A wire network of nine cells at flux 1/8 per square

1 2 · · ·
3 3 3 · ·
4 5 6 6 7
4 8 · 9 ·

Equal digits mark the unit squares of one cell, and thin wires follow the cells' outlines. With f = 1/8 flux quanta per square, bound the lowest eigenvalue λ of (−i d/ds − a)², where a is the vector potential along a wire and junctions are Kirchhoff. In a superconductor, λ sets the Little–Parks shift of Tc.

Bounds are rounded outwards (lower ones down, upper ones up). Percentages come from the printed bounds.

From the picture's lower left corner, the junctions are at A(1, 4), B(0, 3), C(1, 3), D(2, 3), E(0, 2), F(1, 2), G(2, 2), H(3, 2), I(4, 2), J(1, 1), K(2, 1), L(3, 1), M(4, 1), N(1, 0). A ring of length P whose flux is δ from an integer costs at least (2πδ/P)². Share out each wire's kinetic energy among rings:

cells enclosed | wires | P | flux | level | share | share×level ≥
1 | AB AC BC | 4 | 1/8 | π²/256 | 1/5 | 0.0077
2 | AC AD CD | 4 | 1/8 | π²/256 | 1/5 | 0.0077
4 | EF EN FJ JN | 6 | 1/4 | π²/144 | 1/5 | 0.0137
7 | IM IM′ | 4 | 1/8 | π²/256 | 1/2 | 0.0192
8 | JK JN KN | 4 | 1/8 | π²/256 | 1/2 | 0.0192
9 | LM LM′ | 4 | 1/8 | π²/256 | 1/2 | 0.0192
1, 2 | AB AD BC CD | 6 | 1/4 | π²/144 | 3/10 | 0.0205
1, 3 | AB AC BE CD DH EF FG GH | 10 | 1/2 | π²/100 | 1/5 | 0.0197
2, 3 | AC AD BC BE DH EF FG GH | 10 | 1/2 | π²/100 | 1/5 | 0.0197
3, 6 | BC BE CD DH EF FG GK HI IM KL LM | 12 | 5/8 | π²/256 | 1/10 | 0.0038
4, 5 | EF EN FG GK JK JN | 8 | 3/8 | 9π²/1024 | 1/10 | 0.0086
4, 8 | EF EN FJ JK KN | 8 | 3/8 | 9π²/1024 | 1/10 | 0.0086
6, 7 | GH GK HI IM′ KL LM | 8 | 3/8 | 9π²/1024 | 1/5 | 0.0173
4, 5, 8 | EF EN FG GK KN | 8 | 1/2 | π²/64 | 1/10 | 0.0154
5, 6, 8 | FG FJ GH HI IM JN KL KN LM | 10 | 1/2 | π²/100 | 1/10 | 0.0098
5, 6, 9 | FG FJ GH HI IM JK KL LM′ | 10 | 1/2 | π²/100 | 1/5 | 0.0197
6, 7, 9 | GH GK HI IM′ KL LM′ | 10 | 1/2 | π²/100 | 1/10 | 0.0098
1, 2, 3, 4, 5, 6, 7, 8 | AB AD BE DH EN HI IM′ KL KN LM | 18 | 3/2 | π²/324 | 1/10 | 0.0030
1, 2, 3, 4, 5, 6, 7, 9 | AB AD BE DH EN HI IM′ JK JN KL LM′ | 20 | 3/2 | π²/400 | 1/10 | 0.0024
1, 2, 3, 4, 5, 6, 8, 9 | AB AD BE DH EN HI IM KL KN LM′ | 18 | 3/2 | π²/324 | 1/10 | 0.0030

No wire's shares may exceed 1 in all, and each wire collects share×level from every ring through it. The phase θ is for later.

wire | cells beside it | ℓ | θ = 2πf∫x dy | share used | cost per probability
AB | 1 | 2 | 0 | 1 | 0.0077 + 0.0205 + 0.0197 + 0.0030 + 0.0024 + 0.0030 = 0.0563
AC | 1, 2 | 1 | −π/4 | 4/5 | 0.0077 + 0.0077 + 0.0197 + 0.0197 = 0.0548
AD | 2 | 2 | −π/2 | 1 | 0.0077 + 0.0205 + 0.0197 + 0.0030 + 0.0024 + 0.0030 = 0.0563
BC | 1, 3 | 1 | 0 | 4/5 | 0.0077 + 0.0205 + 0.0197 + 0.0038 = 0.0517
BE | 3 | 1 | 0 | 4/5 | 0.0197 + 0.0197 + 0.0038 + 0.0030 + 0.0024 + 0.0030 = 0.0516
CD | 2, 3 | 1 | 0 | 4/5 | 0.0077 + 0.0205 + 0.0197 + 0.0038 = 0.0517
DH | 3 | 2 | −3π/4 | 4/5 | 0.0197 + 0.0197 + 0.0038 + 0.0030 + 0.0024 + 0.0030 = 0.0516
EF | 3, 4 | 1 | 0 | 1 | 0.0137 + 0.0197 + 0.0197 + 0.0038 + 0.0086 + 0.0086 + 0.0154 = 0.0895
EN | 4 | 3 | 0 | 4/5 | 0.0137 + 0.0086 + 0.0086 + 0.0154 + 0.0030 + 0.0024 + 0.0030 = 0.0547
FG | 3, 5 | 1 | 0 | 1 | 0.0197 + 0.0197 + 0.0038 + 0.0086 + 0.0154 + 0.0098 + 0.0197 = 0.0967
FJ | 4, 5 | 1 | −π/4 | 3/5 | 0.0137 + 0.0086 + 0.0098 + 0.0197 = 0.0518
GH | 3, 6 | 1 | 0 | 1 | 0.0197 + 0.0197 + 0.0173 + 0.0098 + 0.0197 + 0.0098 = 0.0960
GK | 5, 6 | 1 | −π/2 | 3/5 | 0.0038 + 0.0086 + 0.0173 + 0.0154 + 0.0098 = 0.0549
HI | 6 | 1 | 0 | 1 | 0.0038 + 0.0173 + 0.0098 + 0.0197 + 0.0098 + 0.0030 + 0.0024 + 0.0030 = 0.0688
IM | 6, 7 | 1 | −π | 1 | 0.0192 + 0.0038 + 0.0098 + 0.0197 + 0.0030 = 0.0555
IM′ | 7 | 3 | −5π/4 | 1 | 0.0192 + 0.0173 + 0.0098 + 0.0030 + 0.0024 = 0.0517
JK | 5, 8 | 1 | 0 | 1 | 0.0192 + 0.0086 + 0.0086 + 0.0197 + 0.0024 = 0.0585
JN | 4, 8 | 1 | −π/4 | 1 | 0.0137 + 0.0192 + 0.0086 + 0.0098 + 0.0024 = 0.0537
KL | 6 | 1 | 0 | 1 | 0.0038 + 0.0173 + 0.0098 + 0.0197 + 0.0098 + 0.0030 + 0.0024 + 0.0030 = 0.0688
KN | 8 | 2 | −π/2 | 1 | 0.0192 + 0.0086 + 0.0154 + 0.0098 + 0.0030 + 0.0030 = 0.0590
LM | 6, 9 | 1 | 0 | 1 | 0.0192 + 0.0038 + 0.0173 + 0.0098 + 0.0030 = 0.0531
LM′ | 9 | 3 | π/4 | 1 | 0.0192 + 0.0197 + 0.0098 + 0.0024 + 0.0030 = 0.0541

The cheapest wire bounds the whole, so λ ≥ 0.0516, set by BE and DH. From above, London's trial state has constant modulus. If its phase winds (0, 0, 1, 0, 0, 0, 0, 0, 0) times around the cells, its loop currents 2πj obey Kirchhoff's equations, with lengths as resistances and winding − flux as the source:

4j₁ − j₂ − j₃ = −1/8
−j₁ + 4j₂ − j₃ = −1/8
−j₁ − j₂ + 8j₃ − j₄ − j₅ − j₆ = 1 − 3/8
−j₃ + 6j₄ − j₅ − j₈ = −1/4
−j₃ − j₄ + 4j₅ − j₆ − j₈ = −1/8
−j₃ − j₅ + 6j₆ − j₇ − j₉ = −1/4
−j₆ + 4j₇ = −1/8
−j₄ − j₅ + 4j₈ = −1/8
−j₆ + 4j₉ = −1/8

Thus j ≈ (−0.02498, −0.02498, 0.05006, −0.05367, −0.06194, −0.05898, −0.04599, −0.06015, −0.04599), and Σj×(right side) ≈ 0.09245. Times 4π², over the total length 32, this gives λ ≤ 0.1141. The windings (0, 0, 0, 0, 0, 0, 0, 0, 0) give the next-lowest value, 0.1839.

Solving on each wire gives an exact count. The levels below k² number Σ⌊kℓ/π⌋ plus the negative pivots of the Hermitian matrix with diagonal Σ cot kℓ and off-diagonals −Σexp(iθ)/sin kℓ.

Here every kℓ is below π, so only the pivots count.

k | pivots, A to N | count
0.3127 | 5.86, 7.07, 5.24, 2.16, 3.71, 6.43, 7.64, 4.67, 4.66, 7.27, 6.90, 5.39, 0.700, 0.0072 | 0
0.3128 | 5.86, 7.07, 5.24, 2.15, 3.70, 6.42, 7.63, 4.67, 4.65, 7.27, 6.90, 5.39, 0.698, −0.0030 | 1

The count gives 0.097781 ≤ λ ≤ 0.097844. The rings reach 53% of that upper bound, and London's exceeds it by 17%.

The three methods at this and other fields:

flux f | rings' bound, best shares | λ | London's bound | windings
1/16 | 0.0258 | 0.0445 to 0.0446 | 0.0460 | (0, 0, 0, 0, 0, 0, 0, 0, 0)
1/8 | 0.0544 | 0.097781 to 0.097844 | 0.115 | (0, 0, 1, 0, 0, 0, 0, 0, 0)
3/16 | 0.0715 | 0.156 to 0.157 | 0.194 | (0, 0, 1, 0, 0, 1, 0, 0, 0)
1/4 | 0.0685 | 0.182 to 0.183 | 0.196 | (0, 0, 1, 1, 0, 1, 0, 0, 0)
3/8 | 0.0645 | 0.247 to 0.248 | 0.347 | (0, 1, 1, 1, 0, 1, 0, 0, 0)
1/2 | 0.100 | 0.238 to 0.239 | 0.431 | (0, 1, 2, 1, 0, 1, 0, 1, 1)